Temple's bound for Li₂H₅¹⁰⁺ as a piece of the face-centred cubic lattice

Nuclei 1–7, of charges 1, 3, 1, 1, 1, 1, 3, are fixed at (0,1,2), (1,0,2), (1,1,1), (1,2,0), (2,2,1), (2,3,2) and (3,2,2), in units of 1.2/√2. An electron in ℝ³, at distances r₁, …, r₇ from them, has H = −½Δ − 1/r₁ − 3/r₂ − 1/r₃ − 1/r₄ − 1/r₅ − 1/r₆ − 3/r₇ in atomic units. We enclose its ground energy E from a trial function's mean ⟨H⟩ and variance σ².

Bounds are rounded outwards (lower ones down, upper ones up), and gaps come from the printed numbers. Each basis's ⟨H⟩ and Eckart's numerator are rounded up, and ρ and Eckart's denominator down.

The point group Cs makes the sites within {1,6}, {2,7} and {3,5} equivalent. The distances, which the sums use unrounded, are
site | to 1 | to 2 | to 3 | to 4 | to 5 | to 6 | to 7 | others' charge/distance, summed | ⟨H⟩ in its 1s orbital
1 | 0 | 1.2 | 1.2 | 2.08 | 2.08 | 2.4 | 2.68 | 5.83 | −5.59
2 | 1.2 | 0 | 1.2 | 2.4 | 2.08 | 2.68 | 2.4 | 4.19 | −8.68
3 | 1.2 | 1.2 | 0 | 1.2 | 1.2 | 2.08 | 2.08 | 6.92 | −6.33
4 | 2.08 | 2.4 | 1.2 | 0 | 1.2 | 2.08 | 2.4 | 5.13 | −5.18

The ground state has no node, so the group leaves it unchanged, and all trial functions below are invariant too. If ρ is at most the next level of that symmetry, then ⟨(H−E)(H−ρ)⟩ ≥ 0, so E ≥ ⟨H⟩ − σ²/(ρ − ⟨H⟩) once ⟨H⟩ < ρ. Birman–Schwinger with N Sturmian shells on each of the 7 sites and a bounded tail certifies these floors under the first three such levels:
N | lowest | second | third | time
2 | −16.1 | −9.90 | −9.51 | 60 ms
4 | −10.9 | −7.37 | −6.07 | 80 ms
6 | −9.51 | −7.06 | −5.69 | 0.3 s
8 | −9.14 | −6.95 | −5.65 | 1.7 s
10 | −9.006 | −6.905 | −5.633 | 7.4 s
So take ρ = −6.91.

As a first trial function u, add up
2e^(−0.8rᵢ²) + 10e^(−6rᵢ²) for i = 2,7;
e^(−0.8rᵢ²) + e^(−6rᵢ²) for i = 3,5.
With T = −½Δ and V = T − H, normalized u has ⟨T⟩ = 3.11, ⟨V⟩ = 11.58, ‖Tu‖² = 35.7, 2⟨Tu,Vu⟩ = 122.2 and ⟨V²⟩ = 179.1. So ⟨H⟩ is in [−8.47, −8.46] and σ² = ‖Hu‖² − ⟨H⟩² ≈ 35.7 − 122.2 + 179.1 − 71.7, from unrounded integrals, is at most 21.0, which gives E ≥ −8.47 − 21.0/1.55 ≥ −22.1.

Now give each site Gaussians with exponents 0.15×2.5ʲ, j = 0–31 for s, 1–10 for p, 1–6 for d and 2–4 for f, and keep their combinations of that symmetry; the interval integrals take 32 s. Temple uses the Ritz vector, and Lehmann's bound is Temple's maximized over the basis, which grows in j or in angular momentum, whichever gives the smaller σ². The split is the percentage of σ² within 0.05 of a site, from 0.05 to 0.5, and beyond 0.5 (uncertified).
basis | size | ⟨H⟩ | σ² ≤ | split | Temple | Lehmann | its gap/(−E)
s, j≤3 | 16 | −8.309 | 15.4 | 39/52/9 | −19.32 | −12.79 | 51%
sp, j≤3 | 49 | −8.412 | 14.3 | 41/52/7 | −17.94 | −10.98 | 29%
sp, j≤6 | 94 | −8.846 | 14.4 | 88/12/<1 | −16.29 | −9.86 | 11%
sp, j≤10 | 154 | −8.863 | 3.04 | 99/<1/1 | −10.42 | −9.26 | 4.5%
sp, j≤15 | 174 | −8.863 | 0.341 | 93/1/6 | −9.04 | −9.00 | 1.5%
sp, j≤20 | 194 | −8.8638 | 0.0566 | 58/8/34 | −8.893 | −8.892 | 0.32%
sp, j≤25 | 214 | −8.8638 | 0.0276 | 13/17/70 | −8.878 | −8.876 | 0.14%
spd, j≤25 | 322 | −8.86606 | 0.00474 | 70/8/22 | −8.8685 | −8.8683 | 0.025%
spd, j≤31 | 346 | −8.866066 | 0.00168 | 15/24/61 | −8.86693 | −8.86677 | 0.0079%
spdf, j≤31 | 421 | −8.866117 | 0.000550 | 41/19/40 | −8.86640 | −8.86637 | 0.0029%
In the last row Temple's bound is 0.000550/1.96 ≈ 0.00028 under ⟨H⟩, and beats the Sturmian floor −9.006.

Raising the top exponent from 1431 to 139698 divides σ² by 8.9 and lifts Temple's bound by 1.4, while the unrounded ⟨H⟩ moves by 8×10⁻⁵. A missing cusp costs variance in proportion to (charge × ψ)² at the site. The best ψ has |ψ| = 0.13 at {1,6}, |ψ| = 1.9 at {2,7}, |ψ| = 0.22 at {3,5} and |ψ| = 0.026 at {4}, which, counting every site, predicts shares of <1%, 100%, <1% and <1%; within 0.05 of the sites, the row sp, j≤10 has <1%, 100%, <1% and <1%. In the row sp, j≤6, Lehmann's vector cuts Temple's error, measured from −8.866117, 7.5-fold although only 29% of it is the wanted state; 71% is the last row's second Ritz state, at −6.85.

Leaving out some of the 421 functions moves the two unrounded bounds as follows:
left out | ⟨H⟩ rises by | Lehmann falls by
j>10 | 8.0×10⁻⁵ | 0.31
exponents up to 0.375 | 1.8×10⁻⁵ | 7.4×10⁻⁵
p | 0.0063 | 0.036
d | 0.00099 | 0.0051
f | 5.1×10⁻⁵ | 0.00041
those on {1,6} | 0.0011 | 0.011
those on {2,7} | 0.66 | 0.49
those on {3,5} | 0.0034 | 0.0067
those on {4} | 1.6×10⁻⁵ | 0.00019

The second level's floor from N = 2, −9.90, is under E itself and can't serve as ρ. With ρ = −7.37 from N = 4, Temple's last gap would be 0.00037 in place of 0.00028. Ignoring symmetry, ρ couldn't exceed the first excited level, about −8.741 (uncertified), which would widen the gap at least 15-fold. Lehmann's method with two levels under ρ = −5.64 gives E ≥ −8.86627. Its floor for the second level of this symmetry, with the second Ritz value, puts that level in [−6.85401, −6.85384], which is [2.01210, 2.01243] above E. By Eckart's inequality, at most (⟨H⟩ − E)/(ρ − E) ≤ 0.00016/1.95 ≤ 8.3×10⁻⁵ of the last Ritz vector's squared norm lies outside the true state. Altogether −8.86627 ≤ E ≤ −8.866117.